Quantum free energy of two coupled double wells at T = 1/2

With ħ and Boltzmann's constant 1, H = (p_x² + p_y²)/2 + V on the whole plane, and V = −(1/4)x² − xy − (1/4)y² + (1/4)x⁴ + (1/4)y⁴. Bound F = −T ln Z, where Z = tr e^(−H/T).

Bounds are rounded outwards (lower ones down, upper ones up), and the gaps between them come from the printed numbers, unless stated otherwise.

Take a Gaussian state centred at 0 with covariances [2/3, 1/3; 1/3, 2/3] in position and [5/7, −1/7; −1/7, 5/7] in momentum. By Wick, ⟨x⁴⟩ = 4/3, ⟨y⁴⟩ = 4/3, ⟨x²⟩ = 2/3, ⟨xy⟩ = 1/3 and ⟨y²⟩ = 2/3, so ⟨H⟩ = 5/7 + 1/3 + 1/3 − 1/6 − 1/3 − 1/6 = 5/7. The covariances' product has eigenvalues (n + ½)² = 2/7, 4/7, and those Bose occupations give the entropy S = Σ[(n + 1)ln(n + 1) − n ln n] ≈ 0.7863. Any state has ⟨H⟩ − TS ≥ F (Gibbs–Bogoliubov), so F ≤ 0.3212.

Oscillator states |n,m⟩ of frequencies 8/7 and 8/7 have ⟨H⟩ ≈ 0.2871n² + 0.2871m² + 0.6398n + 0.6398m + 0.6398, whose lowest values are 0.640, 1.567, 1.567, 2.494, 3.068, 3.068. By Peierls's inequality their Boltzmann factors sum to at most Z, so all those with n, m ≤ 17 together give F ≤ 0.4875.

From below, V = (7/12)x² − xy + (7/12)y² − 25/18 + P with P = (1/4)(x² − 5/3)² + (1/4)(y² − 5/3)² ≥ 0. Dropping P lowers every level, and leaves a harmonic well with floor −25/18, Hessian [7/6, −1; −1, 7/6] and ω² = 1/6, 13/6. The floor plus Σ T ln(2 sinh(ω/2T)), about −1.3889 − 0.0876 + 0.7089, gives F ≥ −0.7676.

Golden–Thompson, tr e^(A+B) ≤ tr e^A e^B, puts F above its classical value: Z ≤ (T/2π) ∫e^(−V/T). The first factor is 0.07958, and interval arithmetic puts the integral at most 20.375, so F ≥ −0.2417.

Jensen's inequality for paths about their centroid (Feynman–Hibbs) smears V with variance 1/(12T) = 1/6 into (1/4)x⁴ + (1/4)y⁴ − xy − 1/24. The same formula then bounds Z from below, with an integral of at least 8.492, so F ≤ 0.1960.

Another split, picked for its gap in a larger basis, is V = (7/4)x² − xy + (7/4)y² − 8 + P with P = (1/4)(x² − 4)² + (1/4)(y² − 4)². Now keep P, and let Π project on the harmonic well's states of few quanta. The levels of ΠHΠ bound F from above. Replacing P by the smaller PΠ(ΠPΠ)⁻¹ΠP (Bazley–Fox) bounds it from below, and changes only finitely many harmonic levels, so the rest sum exactly. Gaps are relative to the estimated mean energy above V's minimum, Δ ≈ 1.78.
quanta | states | F ≥ | F ≤ | gap/Δ | time
1 | 3 | −3.247 | 0.701 | 222% | <0.01 s
2 | 6 | −1.806 | 0.395 | 124% | <0.01 s
4 | 15 | 0.026 | 0.193 | 9.4% | <0.01 s
6 | 28 | 0.1446 | 0.1527 | 0.46% | <0.01 s
8 | 45 | 0.1474 | 0.1487 | 0.073% | 0.01 s
12 | 91 | 0.147806 | 0.147829 | 0.0013% | 0.02 s
16 | 153 | 0.1478122 | 0.1478127 | 2.8×10⁻⁵% | 0.06 s
With 28 states the first levels lie in [0.398, 0.401], [0.75, 0.77], [1.62, 1.65], [1.875, 1.883], [2.57, 2.67], [2.65, 2.74]. With the first split, 45 states would leave an unrounded gap of 4.3% of Δ. That split's harmonic bound beats the first row's lower bound.

These are the bounds on F over a range of temperatures, with each simple method's parameters chosen anew.
T | harmonic: F ≥ | classical: F ≥ | 153 states | Gaussian: F ≤ | Peierls: F ≤ | Hibbs: F ≤
1 | −1.700 | −0.791 | [−0.565, −0.564] | −0.320 | −0.176 | −0.553
1/2 | −0.768 | −0.242 | [0.147, 0.148] | 0.322 | 0.488 | 0.196
1/4 | −0.481 | −0.303 | [0.343, 0.344] | 0.471 | 0.616 | 0.514
1/8 | −0.396 | −0.530 | [0.392, 0.393] | 0.494 | 0.620 | 0.888